Bazley's bounds for two charged anyons with statistics parameter 1/3 in a trap

Two anyons in a plane gain the phase exp(iπα), α = 1/3, on exchange, and their wavefunction vanishes at contact. They have H = ½(p₁² + p₂² + r₁² + r₂²) + V in oscillator units, with V = 0.5/r at distance r. E is the lowest level with relative angular momentum −2 + α and an unexcited centre of mass.

Bounds are rounded outwards (lower ones down, upper ones up). Gaps and other percentages come from the printed numbers.

Write the state as f(r) times the free r^(5/3) exp(−r²/4). On f, H = 11/3 + K + V, and means ⟨…⟩ have the weight r^(13/3) exp(−r²/2). Here Krᵏ = k rᵏ − k(k + 10/3) rᵏ⁻², so Kr² = −32/3 + 2r² and Kr⁴ = −(88/3)r² + 4r⁴. ⟨Krᵏ⟩ = 0 and ⟨r⟩ = μ = √2 Γ(19/6)/Γ(8/3) ≈ 2.204228 give ⟨r⁻¹⟩ = (3/13)μ, ⟨r²⟩ = 16/3, ⟨r³⟩ = (19/3)μ, ⟨r⁴⟩ = 352/9, ⟨r⁵⟩ = (475/9)μ, ⟨r⁶⟩ = 9856/27, ⟨r⁷⟩ = (14725/27)μ, ⟨r⁸⟩ = 335104/81 and ⟨r⁹⟩ = (544825/81)μ.

K has eigenfunctions f₀ = 1, f₁ = 1 − (3/16)r² and f₂ = 1 − (3/8)r² + (9/352)r⁴, at 0, 2 and 4, and ⟨f₁²⟩ = ⟨1 − (3/8)r² + (9/256)r⁴⟩ = 1 − 2 + 11/8 = 3/8 and ⟨f₂²⟩ = ⟨1 − (3/4)r² + (135/704)r⁴ − (27/1408)r⁶ + (81/123904)r⁸⟩ = 1 − 4 + 15/2 − 7 + 119/44 = 9/44. If P projects on the first n, Schwarz's inequality gives Bazley's V ≥ P(PV⁻¹P)⁻¹P. K plus this smaller operator is an n × n matrix with all other levels untouched, so its levels are lower bounds. V⁻¹ = r/0.5 needs
⟨f₀|r|f₀⟩ = ⟨r⟩ = μ
⟨f₀|r|f₁⟩ = ⟨r − (3/16)r³⟩ = μ − (19/16)μ = −(3/16)μ
⟨f₁|r|f₁⟩ = ⟨r − (3/8)r³ + (9/256)r⁵⟩ = μ − (19/8)μ + (475/256)μ = (123/256)μ
⟨f₀|r|f₂⟩ = ⟨r − (3/8)r³ + (9/352)r⁵⟩ = μ − (19/8)μ + (475/352)μ = −(9/352)μ
⟨f₁|r|f₂⟩ = ⟨r − (9/16)r³ + (135/1408)r⁵ − (27/5632)r⁷⟩ = μ − (57/16)μ + (7125/1408)μ − (14725/5632)μ = −(657/5632)μ
⟨f₂|r|f₂⟩ = ⟨r − (3/4)r³ + (135/704)r⁵ − (27/1408)r⁷ + (81/123904)r⁹⟩ = μ − (19/4)μ + (7125/704)μ − (14725/1408)μ + (544825/123904)μ = (38385/123904)μ.
Normalized, V⁻¹ ≈ [[4.408, −1.350, −0.2492], [−1.350, 5.648, −1.857], [−0.2492, −1.857, 6.677]], which is inverted before rounding.
n = 1 gives the level 0.5/(μ) ≈ 0.227 < 2, so E − 11/3 ≥ 0.226.
For n = 2, inverting and adding K gives [[0.2447, 0.0585], [0.0585, 2.1910]], with lowest eigenvalue 1.21785 − √(0.97315² + 0.0585²) ≈ 0.243 < 4, so E − 11/3 ≥ 0.242.
For n = 3, inverting and adding K gives [[0.24958, 0.06902, 0.02851], [0.06902, 2.21394, 0.06207], [0.02851, 0.06207, 4.16810]], with lowest eigenvalue 0.247 < 6, so E − 11/3 ≥ 0.246.

From above, ⟨1/r − (3/16)r⟩ = (3/13)μ − (3/16)μ = (9/208)μ and ⟨1/r − (3/8)r + (9/256)r³⟩ = (3/13)μ − (3/8)μ + (57/256)μ = (261/3328)μ give the Ritz matrix [[0.254, 0.078], [0.078, 2.230]], with lowest eigenvalue 1.242 − √(0.988² + 0.078²) ≈ 0.251. Here are the bounds on E − 11/3, with gaps relative to V's shift of this level, about 0.251.
n | lower | upper | gap
1 | 0.226 | 0.255 | 12%
2 | 0.2429 | 0.2513 | 3.3%
4 | 0.2485 | 0.2508 | 0.92%
8 | 0.25012 | 0.25068 | 0.22%
16 | 0.25053 | 0.25067 | 0.056%
32 | 0.250634 | 0.250665 | 0.012%
The last step divides the gap by 0.056/0.012 ≈ 4.7 ≈ 2^2.2, and 97% of the rest is the lower bound's, measured from the middle of the final enclosure. Even functions miss the cusp f′(0)/f(0) = 3/26. Inner projections and Rayleigh–Ritz on 6 powers of r, odd ones included (20 ms), give 0.250664059 ≤ E − 11/3 ≤ 0.250664074. Altogether 3.917330725 ≤ E ≤ 3.917330741.